Barta's bound for the XY model on a 14-site fragment of the square lattice

For 14 spins 1/2, H = Σ (SᵢˣSⱼˣ + SᵢʸSⱼʸ) over 19 bonds: the path 10–11–…–14, 1–2, 1–4, 2–3, 2–5, 3–6, 4–5, 4–7, 5–6, 5–8, 6–9, 7–8, 7–11, 8–9, 8–12, 9–13. Bound the lowest energy E with total Sᶻ = 0, and the step from E to the lowest energy with Sᶻ = 1.

Bounds are rounded outwards (lower ones down, upper ones up) unless marked “about”, and the stars' minima are rounded down. Errors and the step's range come from the printed bounds.

Rotating the sublattice {2,4,6,8,11,13} by π about z (Marshall) makes every exchange element −1/2, so E ≥ min Hψ/ψ for any ψ > 0 on the 3432 configurations with 7 spins down. If a counts antiparallel bonds, ψ = 1 has Hψ/ψ = −0.5a. As a is at most 18 and averages 19×2×7×7/(14×13) = 133/13, −9 ≤ E ≤ −5.115.

Take ψ = tᵃ with t = 1.12. Exchanging an antiparallel bond's spins adds −½t^(the change in a) to the diagonal energy. The worst configuration at each a:
a | configurations | down spins of the worst | Hψ/ψ
18 | 4 | {1,3,5,7,9,10,12} | −½(3t⁻² + 4t⁻³ + 4t⁻⁴ + 6t⁻⁵ + t⁻⁶) ≥ −5.846
17 | 4 | {1,2,4,6,8,11,13} | −½(t⁻¹ + 3t⁻² + 3t⁻³ + 5t⁻⁴ + 4t⁻⁵ + t⁻⁶) ≥ −5.687
16 | 22 | {1,3,5,7,9,11,13} | −½(4 + 2t⁻¹ + 2t⁻² + 4t⁻³ + t⁻⁴ + 3t⁻⁵) ≥ −6.283
15 | 50 | {1,3,5,7,8,10,13} | −½(2t + 2 + 2t⁻¹ + 4t⁻² + 5t⁻³) ≥ −6.387
14 | 102 | {1,3,6,7,8,10,13} | −½(2t + 4 + 3t⁻¹ + 3t⁻² + t⁻³ + t⁻⁴) ≥ −6.329
13 | 256 | {2,4,6,7,9,11,13} | −½(2t³ + 4 + 4t⁻¹ + 3t⁻³) ≥ −6.259
12 | 448 | {2,3,4,7,9,11,13} | −½(t³ + 4t + 5 + 2t⁻¹) ≥ −6.336
11 | 602 | {1,2,7,8,9,10,13} | −½(t⁴ + t² + 4t + 5) ≥ −6.154
10 | 680 | {1,4,6,7,9,11,13} | −½(4t³ + 2t + 4) ≥ −5.930
9 | 622 | {1,4,5,6,9,10,13} | −½(t⁴ + 2t³ + 3t² + 2t + 1) ≥ −5.694
8 | 346 | {1,2,3,7,8,11,12} | −½(t⁴ + 3t³ + 3t² + t) ≥ −5.336
7 | 204 | {4…10} | −½(2t⁵ + t⁴ + 2t³ + t² + 1) ≥ −5.082
6 | 70 | {1,4…9} | −½(t⁵ + 2t⁴ + 2t³ + t) ≥ −4.420
5 | 14 | {1,2,3,4,7,10,11} | −½(t⁵ + t⁴ + 3t³) ≥ −3.776
4 | 8 | {1…6,10} | −½(t⁶ + 2t⁴ + t²) ≥ −3.188
So E ≥ −6.387. Raising t worsens the row a = 12, and lowering it a = 15. Numerically, those values of a hold 21% and 6.2% of the true state's weight.

For comparison, a star of d bonds with Sᶻ = m has its lowest level at −Δ/4 − ½√((d+1)²/4 + (Δ² − 1)m²) if |m| ≤ (d − 1)/2, where Δ = 0 is the zz coupling. Its polarized states, at Δd/4, lie higher. H is the sum of the stars of 3 and 4 bonds around {2,4,6,8,11,13}, with the minima −4/4 and −½√(2.5² − 1×0.5²), so E ≥ −5×1 − 1.225 = −6.225.

The eigenvector certifies −5.61231 ≤ E ≤ −5.61230. Barta's and Rayleigh's bounds, each optimized, with parameters counted after symmetry and errors relative to that upper end:
  tᵃ (1 parameter): −6.351 (13%) and −5.486 (2.3%)
  a factor per bond (11 parameters): −6.099 (8.7%) and −5.540 (1.3%)
  + pairs at distance 2 (27 parameters, 0.2 s): −5.832 (3.9%) and −5.598 (0.25%)
  + all pairs (42 parameters, 0.4 s): −5.735 (2.2%) and −5.6082 (0.073%)
Rayleigh's best t is about 1.179, and at its unrounded value Barta's bound is about −6.5.

With 6 spins down, such functions give [−5.654, −5.5052]. So by them alone the step lies between −5.654 + 5.6082 = −0.0458 and −5.5052 + 5.735 = 0.2298, which doesn't even show its sign. That sector's eigenvector certifies [−5.51062, −5.51061], and the two eigenvectors narrow the difference to [0.10168, 0.1017].